Sums of squares for the Kitaev ladder in a field

Each cell n ∈ ℤ has two spins ½, with Pauli matrices (Xₙ, Yₙ, Zₙ) and (X′ₙ, Y′ₙ, Z′ₙ), and

H = Σₙ [−X′ₙXₙ₊₁ − YₙY′ₙ₊₁ − 1.5 ZₙZ′ₙ − Zₙ − Z′ₙ].

Bound the ground-state energy per cell, e, by writing H as a constant plus squares.

Bounds are rounded outwards (lower ones down, upper ones up), but values after ≈ are rounded to the nearest. Gaps come from the printed numbers.

Term by term, e ≥ −5.5. Anticommuting terms do better: (−X′₁X₂ − Y₂Y′₃ − 1.5Z₂Z′₂)² = 4.25, which leaves −Z₁ and −Z′₁, so e ≥ −1 − 1 − √4.25 ≥ −4.062.

A square A†A has a nonnegative mean, and a Pauli string's lies in [−1, 1]. Write ≃ for equality once summed over translates.
A = 6 − 2Z′₂ − 3Z₂Z′₂ − 2X′₂X₃ − 2Y₁Y′₂ has A†A = 57 + 12Z₂ − 24Z′₂ − 36Z₂Z′₂ − 24X′₂X₃ − 24Y₁Y′₂ ≃ 57 + 12Z₁ − 24Z′₁ − 36Z₁Z′₁ − 24X′₁X₂ − 24Y₁Y′₂.
The summand of H is then ≃ (1/24) A†A − 19/8 − (3/2) Z₁, so e ≥ −19/8 − 3/2 = −31/8 ≈ −3.8750.

A better choice:
B = 7 − 7Z₁ − 2Y₁Y′₂ has B†B = 102 − 98Z₁ − 28Y₁Y′₂.
C = 6 − 12X′₁X₂ − 11iX′₁Y₂ − 3Z₂Z′₂ has C†C = 310 − 264Z₂ − 144X′₁X₂ − 36Z₂Z′₂ + 66X′₁X₂Z′₂ ≃ 310 − 264Z₁ − 36Z₁Z′₁ − 144X′₁X₂ + 66X′₁X₂Z′₂.
D = 11 − 4Z′₂ + iX′₁Y₂ − 6Z₂Z′₂ − 3X′₂X₃ − 3Y₁Y′₂ has D†D = 192 + 48Z₂ − 88Z′₂ − 132Z₂Z′₂ − 66X′₂X₃ − 66Y₁Y′₂ − 12X′₁X₂Z′₂ ≃ 192 + 48Z₁ − 88Z′₁ − 132Z₁Z′₁ − 66X′₁X₂ − 66Y₁Y′₂ − 12X′₁X₂Z′₂.
The summand of H is then ≃ 0.0102 B†B + 0.00197 C†C + 0.01083 D†D − 3.73046 − 0.00016 Z₁ − 0.04696 Z′₁ + 0.00048 Z₁Z′₁ − 0.00154 X′₁X₂ + 0.00038 Y₁Y′₂ − 0.00006 X′₁X₂Z′₂, so e ≥ −3.78004, after subtracting the sizes of the leftover strings.

Matrix-product states of bond dimension χ give e ≤ −3.599 (χ = 2), −3.69810 (χ = 4) and −3.69834 (χ = 8 to 32). From its unrounded means, the best has ⟨B†B⟩ = 2.48, ⟨C†C⟩ = 7.2 and ⟨D†D⟩ = 3.48. With their weights these contribute 0.0253 + 0.0142 + 0.0377 = 0.0772 to its excess of about 0.0817 over −3.78004, and the leftover strings the rest. The best product state found has −3.50000, which puts the correlation energy at about 0.19834. Gaps to −3.69834 below are fractions of that.

A semidefinite program finds the best squares built from all strings, of limited length, in a window of sites (ordered 1, 1′, 2, …), with leftover terms of H bounded by their size:

most factors | most sites spanned | window | strings | e ≥ | gap | time
1 | 1 | 4 | 13 | −4.329 | 318% | 0.01 s
1 | 1 | 12 | 37 | −3.979 | 142% | 0.01 s
2 | 2 | 4 | 40 | −3.905 | 104% | 0.02 s
2 | 2 | 10 | 112 | −3.7004 | 1.0% | 0.06 s
2 | 3 | 6 | 100 | −3.7013 | 1.5% | 0.05 s
3 | 3 | 4 | 112 | −3.905 | 104% | 0.03 s
3 | 3 | 6 | 208 | −3.7007 | 1.2% | 0.3 s
2 | 3 | 10 | 184 | −3.69911 | 0.39% | 0.3 s
3 | 3 | 8 | 304 | −3.7005 | 1.1% | 2 s
3 | 4 | 6 | 397 | −3.7005 | 1.1% | 0.8 s
4 | 4 | 6 | 640 | −3.7005 | 1.1% | 3 s

So −3.69911 ≤ e ≤ −3.69834. The lower bound comes from the row (2, 3, 10), by a separate certificate that is not printed. The row (2, 3, 10) falls from −3.69911 to −3.7036 when the squares may not use Y′ₙ anywhere, −3.7036 without Yₙ, −3.7015 without X′ₙ, −3.7015 without Xₙ, −3.6999 without XₙZ′ₙ, −3.6999 without ZₙX′ₙ, −3.6998 without YₙZ′ₙ and −3.6998 without ZₙY′ₙ. Other strings, which it uses no more than these, were not tested.

uncertified mean | best row's optimum | trial state
X′ₙXₙ₊₁ | 0.198 | 0.196
YₙY′ₙ₊₁ | 0.198 | 0.196
ZₙZ′ₙ | 0.924 | 0.924
Zₙ | 0.958 | 0.959
Z′ₙ | 0.958 | 0.959
X′ₙXₙ₊₁Z′ₙ₊₁ | 0.182 | 0.182